Four bosons on a ring with a barrier

Four bosons (ħ = m = 1) move in the continuum on a ring of circumference 4, with −2 ≤ x ≤ 2, in the potential v(x) = χ[−0.5, 0.5], where χ is 1 on its interval and 0 elsewhere. They have the Rydberg-dressed repulsion w(r) = 0.5/[1 + (r/2)⁶] along the chord r = (4/π)|sin(πΔx/4)|. E is the lowest level without flux. What does a flux Φ of half a quantum do?

Bounds, including those on w and one-particle levels, are rounded outwards (lower ones down, upper ones up). Tabulated gaps come from the printed numbers.

The lowest one-particle levels are:
Φ | orbital | free wavenumber | energy to first order in v | certified at least
0 | 1 | 0 | 0 + 0.250 | 0.175
0 | 2, 3 | ±(1/2)π | 1.234 + 0.250 ± 0.159 | 1.315, 1.675
½ | 1, 2 | ±(1/4)π | 0.308 + 0.250 ± 0.225 | 0.330, 0.715
Dropping w gives E ≥ 4 × 0.175 = 0.700, and w ≥ w(4/π) ≥ 0.468 for each of six pairs raises that to 3.508.

A preliminary trial state gives E ≤ 3.65. Bazley's inequality w ≥ P[P(w + c)⁻¹P]⁻¹P − c holds for any projection P and shift c > 0. If P keeps the orbital products with energy under the cutoff 3.65 + 6c, all others stay at or above 3.65, and a finite matrix gives the bound. Projected singly, the pairs in the orbitals (1,1,1,1), even or odd under exchange, would trade means for harmonic means:
pair | number | ⟨w⟩ | 1/⟨1/(w + 0.15)⟩ − 0.15
(1,1) even | 6 | 0.491 | 0.491
First order is about 0.700 + 6 × 0.491 ≈ 3.646. The cutoff 4.55 keeps eight states and gives 3.647. The best trial state's main configurations in the first eight orbitals have these uncertified weights.
orbitals | energy | in that matrix's lowest state | in the best trial state
(1,1,1,1) | 4 × 0.175 = 0.700 | 0.9998 | 0.9998
all others | – | 0.0002 | 0.0002

Rayleigh–Ritz gives upper bounds, and gaps are relative to w's effect, 2.95.
c | cutoff | states | lower | upper | gap | time
0.15 | 4.55 | 8 | 3.64731 | 3.64749 | 0.0061% | 20 ms
0.7 | 7.85 | 21 | 3.647386 | 3.647481 | 0.0032% | 30 ms
2 | 15.65 | 68 | 3.647451 | 3.647473 | 0.00075% | 30 ms
5 | 33.65 | 265 | 3.647452 | 3.647473 | 0.00071% | 60 ms
So 3.647452 ≤ E ≤ 3.647473. Even without w, the enclosures of the orbital energies would leave a gap of 2.0×10⁻⁵. The trial state has ⟨Σw⟩ ≈ 2.95 and largest natural occupations 4.000, under 0.001, under 0.001, under 0.001.

The same method encloses the other state.
state | bound without w | main orbitals and weight | lower | upper | minus E
lowest level at Φ = ½ | 1.320 | (1,1,1,1), over 99% | 4.286249 | 4.286265 | [0.638776, 0.638813]
The flux raises the ground state by between 0.638776 and 0.638813.

Other repulsions give:
w | ground state at Φ = 0 | at Φ = ½ | shift
0.05/[1 + (r/2)⁶] | [0.99533, 0.99536] | [1.61841, 1.61842] | [0.62305, 0.62309]
0.125/[1 + (r/2)⁶] | [1.43739, 1.43742] | [2.06309, 2.06311] | [0.62567, 0.62572]
0.25/[1 + (r/2)⁶] | [2.17413, 2.17416] | [2.80420, 2.80421] | [0.63004, 0.63008]
0.75/[1 + (r/2)⁶] | [5.12058, 5.12061] | [5.76809, 5.76811] | [0.64748, 0.64753]